Anticommuting sets for ten Majorana fermions with seven couplings

The γᵢ are Hermitian, with γᵢγⱼ + γⱼγᵢ = 2δᵢⱼ, and act on 32 states, of both fermion parities. A string is a Hermitian product such as iγ₁γ₂, and squares to 1. Enclose the lowest eigenvalue E₀ of
  (a) H = 2γ₁γ₃γ₄γ₁₀ − γ₂γ₄γ₅γ₁₀ − γ₂γ₅γ₈γ₁₀ − γ₂γ₆γ₇γ₉ + γ₄γ₅γ₉γ₁₀ − γ₄γ₆γ₈γ₁₀ + γ₅γ₆γ₇γ₁₀
  (b) H = γ₁γ₃γ₄γ₁₀ − γ₂γ₄γ₅γ₁₀ + γ₂γ₅γ₈γ₁₀ + γ₂γ₆γ₇γ₉ + γ₄γ₅γ₉γ₁₀ − γ₄γ₆γ₈γ₁₀ − γ₅γ₆γ₇γ₁₀

Bounds are rounded outwards (lower ones down, upper ones up). Percentages come from the rounded numbers as printed.

(a) Giving each term its own lowest eigenvalue, E₀ ≥ −8. These terms anticommute:
  γ₁γ₃γ₄γ₁₀ with γ₂γ₅γ₈γ₁₀, γ₅γ₆γ₇γ₁₀
  γ₂γ₄γ₅γ₁₀ with γ₂γ₅γ₈γ₁₀, γ₂γ₆γ₇γ₉, γ₄γ₅γ₉γ₁₀
  γ₂γ₅γ₈γ₁₀ with γ₂γ₆γ₇γ₉
  γ₂γ₆γ₇γ₉ with γ₄γ₅γ₉γ₁₀, γ₄γ₆γ₈γ₁₀
A sum Σ aP of mutually anticommuting strings squares to Σ a², so it is at least −√(Σ a²). Splitting the terms into such groups,
  −γ₂γ₆γ₇γ₉ − γ₂γ₄γ₅γ₁₀ − γ₂γ₅γ₈γ₁₀ ≥ −√(1 + 1 + 1) = −√3
  2γ₁γ₃γ₄γ₁₀ + γ₅γ₆γ₇γ₁₀ ≥ −√(4 + 1) = −√5
  −γ₄γ₆γ₈γ₁₀ + γ₄γ₅γ₉γ₁₀ ≥ −2 (term by term)
and E₀ ≥ −2 − √3 − √5 ≥ −5.9682.

Putting a = ⟨P⟩ gives Σ⟨P⟩² ≤ 1 on any such set. These inequalities can be added with weights, even where the sets overlap. The weighted sets
  4 × {γ₁γ₃γ₄γ₁₀, γ₅γ₆γ₇γ₁₀}
  4 × {γ₁γ₃γ₄γ₁₀, γ₂γ₅γ₈γ₁₀}
  3 × {γ₂γ₆γ₇γ₉, γ₄γ₆γ₈γ₁₀}
  4 × {γ₂γ₄γ₅γ₁₀, γ₂γ₆γ₇γ₉, γ₄γ₅γ₉γ₁₀}
add up to 8⟨γ₁γ₃γ₄γ₁₀⟩² + 4⟨γ₂γ₄γ₅γ₁₀⟩² + 4⟨γ₂γ₅γ₈γ₁₀⟩² + 7⟨γ₂γ₆γ₇γ₉⟩² + 4⟨γ₄γ₅γ₉γ₁₀⟩² + 3⟨γ₄γ₆γ₈γ₁₀⟩² + 4⟨γ₅γ₆γ₇γ₁₀⟩² ≤ 15. By Cauchy–Schwarz, with each squared coupling divided by its coefficient in that sum,
  ⟨H⟩² ≤ 15·(4/8 + 1/4 + 1/4 + 1/7 + 1/4 + 1/3 + 1/4) = 415/14,
so E₀ ≥ −5.4446.

For an upper bound, start from the uniform mixture with γ₁γ₃γ₄γ₁₀ = γ₄γ₅γ₉γ₁₀ = −1, γ₄γ₆γ₈γ₁₀ = 1. With c = cos θ and s = sin θ, U = exp(iθG/2) has U†PU = cP + i·sPG if P anticommutes with G. Apply U in turn for
  G = iγ₂γ₉, c₁ = 21/29, s₁ = 20/29
  G = iγ₁γ₃γ₄γ₅γ₆γ₇, c₂ = 15/17, s₂ = −8/17
  G = iγ₂γ₄γ₇γ₈γ₉γ₁₀, c₃ = 12/13, s₃ = −5/13
  G = iγ₁γ₂γ₃γ₄γ₅γ₈, c₄ = 24/25, s₄ = 7/25
Only products of the fixed strings have nonzero means in the starting state, so ⟨γ₁γ₃γ₄γ₁₀⟩ = −c₂c₄ = −72/85, ⟨γ₂γ₄γ₅γ₁₀⟩ = s₁c₃c₄ = 1152/1885, ⟨γ₂γ₅γ₈γ₁₀⟩ = c₂s₄ = 21/85, ⟨γ₂γ₆γ₇γ₉⟩ = −s₃c₄ = 24/65, ⟨γ₄γ₅γ₉γ₁₀⟩ = −c₁c₃ = −252/377, ⟨γ₄γ₆γ₈γ₁₀⟩ = c₃ = 12/13, ⟨γ₅γ₆γ₇γ₁₀⟩ = s₂c₄ = −192/425. This gives ⟨H⟩ = 2·(−72/85) − 1152/1885 − 21/85 − 24/65 − 252/377 − 12/13 − 192/425 ≤ −4.9648.

Hence −5.4446 ≤ E₀ ≤ −4.9648, a gap of 9.7% of the trial energy's depth below the spectrum's mean (at 0). Numerically (uncertified) E₀ ≈ −5.2916, so the upper bound has 68% of the slack.

(b) Term by term, E₀ ≥ −7. Grouping the terms,
  γ₂γ₆γ₇γ₉ − γ₂γ₄γ₅γ₁₀ + γ₂γ₅γ₈γ₁₀ ≥ −√(1 + 1 + 1) = −√3
  γ₁γ₃γ₄γ₁₀ − γ₅γ₆γ₇γ₁₀ ≥ −√(1 + 1) = −√2
  −γ₄γ₆γ₈γ₁₀ + γ₄γ₅γ₉γ₁₀ ≥ −2 (term by term)
and E₀ ≥ −2 − √2 − √3 ≥ −5.1463.

The weighted sets
  5 × {γ₁γ₃γ₄γ₁₀, γ₅γ₆γ₇γ₁₀}
  2 × {γ₁γ₃γ₄γ₁₀, γ₂γ₅γ₈γ₁₀}
  3 × {γ₂γ₄γ₅γ₁₀, γ₂γ₅γ₈γ₁₀, γ₂γ₆γ₇γ₉}
  4 × {γ₂γ₆γ₇γ₉, γ₄γ₆γ₈γ₁₀}
  5 × {γ₂γ₄γ₅γ₁₀, γ₂γ₆γ₇γ₉, γ₄γ₅γ₉γ₁₀}
add up to 7⟨γ₁γ₃γ₄γ₁₀⟩² + 8⟨γ₂γ₄γ₅γ₁₀⟩² + 5⟨γ₂γ₅γ₈γ₁₀⟩² + 12⟨γ₂γ₆γ₇γ₉⟩² + 5⟨γ₄γ₅γ₉γ₁₀⟩² + 4⟨γ₄γ₆γ₈γ₁₀⟩² + 5⟨γ₅γ₆γ₇γ₁₀⟩² ≤ 19. By Cauchy–Schwarz,
  ⟨H⟩² ≤ 19·(1/7 + 1/8 + 1/5 + 1/12 + 1/5 + 1/4 + 1/5) = 19171/840,
so E₀ ≥ −4.7774.

For an upper bound, start from the uniform mixture with γ₅γ₆γ₇γ₁₀ = γ₄γ₆γ₈γ₁₀ = 1, γ₂γ₅γ₈γ₁₀ = γ₄γ₅γ₉γ₁₀ = −1. Apply U in turn for
  G = iγ₂γ₉, c₁ = 15/17, s₁ = 8/17
  G = iγ₁γ₃γ₄γ₅γ₆γ₇, c₂ = 15/17, s₂ = −8/17
  G = iγ₂γ₄γ₇γ₈γ₉γ₁₀, c₃ = 24/25, s₃ = 7/25
Then ⟨γ₁γ₃γ₄γ₁₀⟩ = s₂ = −8/17, ⟨γ₂γ₄γ₅γ₁₀⟩ = s₁c₃ = 192/425, ⟨γ₂γ₅γ₈γ₁₀⟩ = −c₁c₂c₃ = −216/289, ⟨γ₂γ₆γ₇γ₉⟩ = −s₃ = −7/25, ⟨γ₄γ₅γ₉γ₁₀⟩ = −c₁c₃ = −72/85, ⟨γ₄γ₆γ₈γ₁₀⟩ = c₃ = 24/25, ⟨γ₅γ₆γ₇γ₁₀⟩ = c₂ = 15/17. This gives ⟨H⟩ = −8/17 − 192/425 − 216/289 − 7/25 − 72/85 − 24/25 − 15/17 ≤ −4.6391.

Hence −4.7774 ≤ E₀ ≤ −4.6391, a gap of 3.0% of the trial energy's depth below the spectrum's mean (at 0). Numerically E₀ ≈ −4.6517, so the lower bound has 91% of the slack.